Weighted clusters for the SU(3) Heisenberg model on the trillium lattice

SU(3) spins, each with three colours, sit on the infinite trillium lattice (a chiral cubic net with three triangles at each site). Its 3D cell has four sites (A1 to A4), and A2(0,0,−1) is A2 shifted by (0,0,−1) cells. Each cell's twelve bonds are equivalent, with J = 1: A1–A2, A1–A2(0,0,−1), A1–A3, A1–A3(0,1,0), A1–A4, A1–A4(1,0,0), A2–A3, A2–A3(1,0,0), A2–A4(1,0,1), A2–A4(1,−1,1), A3–A4(0,−1,0), A3–A4(0,−1,1).
H = Σ J Pᵢⱼ counts each bond once. Pᵢⱼ swaps two sites' colours. Bound the ground-state energy per site, e.

Bounds are rounded outwards (lower ones down, upper ones up), and a tiny safety margin can shift even round values. Gaps and percentages come from the printed numbers.

Let p be the mean of ⟨P⟩ over the bonds. Then e = 3p. The contents of Young diagrams with at most three rows show 6p ≥ −2 on a six-arm star (A1, A2, A3, A4, A2(0,0,−1), A3(0,1,0), A4(1,0,0)). Multiplying by 0.5 gives e ≥ −1.0000.

Any state bounds e from above. These repeat a unit along the given cell vectors, perhaps with commuting or disjoint gates on top, so that interval arithmetic can evaluate them on the infinite lattice.
optimized unit | repeated by | e ≤
twelve unentangled spins | (1,0,0) (0,1,0) (0,0,3) | 10⁻⁶
two 6-site clusters | (1,0,0) (0,1,0) (0,0,3) | −0.3602
two 6-site clusters joined by four 3-site gates | (1,0,0) (0,1,0) (0,0,3) | −0.4852

For Anderson's cluster bound, spread one cell's total coupling, 12 for p, over the matching terms in a cluster, to make an operator W. Averaged over its symmetry copies, ⟨W⟩ = 4e in the ground state, so e ≥ λ/4 for its lowest eigenvalue λ. The weights can be tuned, and other terms added with weights that cancel over equivalent places, since neither changes that average. These are five of 38 clusters tried with tuned weights, each the best trade-off of bound and simplicity in its size range, except IV, picked as a weaker contrast:
I, a bond with one of its nine neighbours and two further sites: A1, A2, A3, A4(0,−1,0), A4(0,−1,1)
II, A1 with its six neighbours: A1, A2, A3, A4, A2(0,0,−1), A3(0,1,0), A4(1,0,0)
III, A1 with its six neighbours and one further site: A1, A2(0,0,−1), A4(1,0,0), A2, A3, A3(0,1,0), A4, A2(−1,0,−1)
IV, a triangle with six of its twelve neighbours: A1, A2, A3, A4, A4(1,0,0), A4(0,−1,0), A4(1,0,1), A4(0,−1,1), A4(1,−1,1)
V, a triangle with eight of its twelve neighbours: A1, A2, A3, A1(0,−1,0), A3(0,1,0), A4, A4(0,−1,0), A2(−1,0,0), A2(0,0,−1), A4(1,0,0), A4(0,−1,1)

The table has certified lower bounds on e, with the number of free weights in brackets. The gap is from a row's best bound to the best trial state's energy, relative to 1.4852, that state's depth below the infinite-temperature energy 1.
cluster | sites | bonds | equal weights | tuned weights | added pair terms | added three-site terms | gap | seconds
I | 5 | 5 | −1.8001 | −1.5001 (2) | none free | none free | 68% | 0.1
II | 7 | 9 | −1.6667 | −1.0001 (1) | none free | none free | 35% | 0.2
III | 8 | 10 | −1.7012 | −1.0001 (9) | −1.0001 (22) | −0.9999 (54) | 35% | 1
IV | 9 | 9 | −1.8165 | −1.4965 (1) | −1.4276 (2) | none free | 63% | 0.5
V | 11 | 15 | −1.5702 | −0.9984 (7) | −0.9845 (20) | not run | 34% | 19
On V, tuned weights close 53% of the gap from −1.5702 and added pair terms 1.3%. The 8 sites of III beat the 9 of IV by 0.4277.

Number the sites of II from 1 to 7. Each row's terms share its weight evenly.
for | terms | equal weight | mean in a ground state of that W | tuned weight
p | 1–2, 1–3, 1–4, 1–5, 1–6, 1–7 | 8 | −0.333 | 12
p | 2–3, 4–6, 5–7 | 4 | −1.000 | 0
Equal weights let p be −1.000 on 2–3 but −0.333 on the equivalent 1–2. Tuning gives these two terms the weights 0 and 2.0, and both means become −0.333 in a mixture of the tuned W's lowest states. For the Young diagrams [3,3,1], [4,2,1], [5,1,1], [3,2,2], [6,1], W's lowest levels are −4.0000, −4.0000, −4.0000, −2.0000, −2.0000, and no other sector goes below the least of them. With these rounded weights, interval Cholesky factorization proves W ≥ −4.0001, so e ≥ −1.0001.

The best lower bound is the table's entry for V with added pair terms, whose certificate isn't printed. So −0.9845 ≤ e ≤ −0.4852, which is 0.4852 to 0.9845 below the unentangled state's 0. Diagonalizing 8 sites with periods (1,1,0) (1,0,1) (0,1,1) gives an uncertified −0.5000.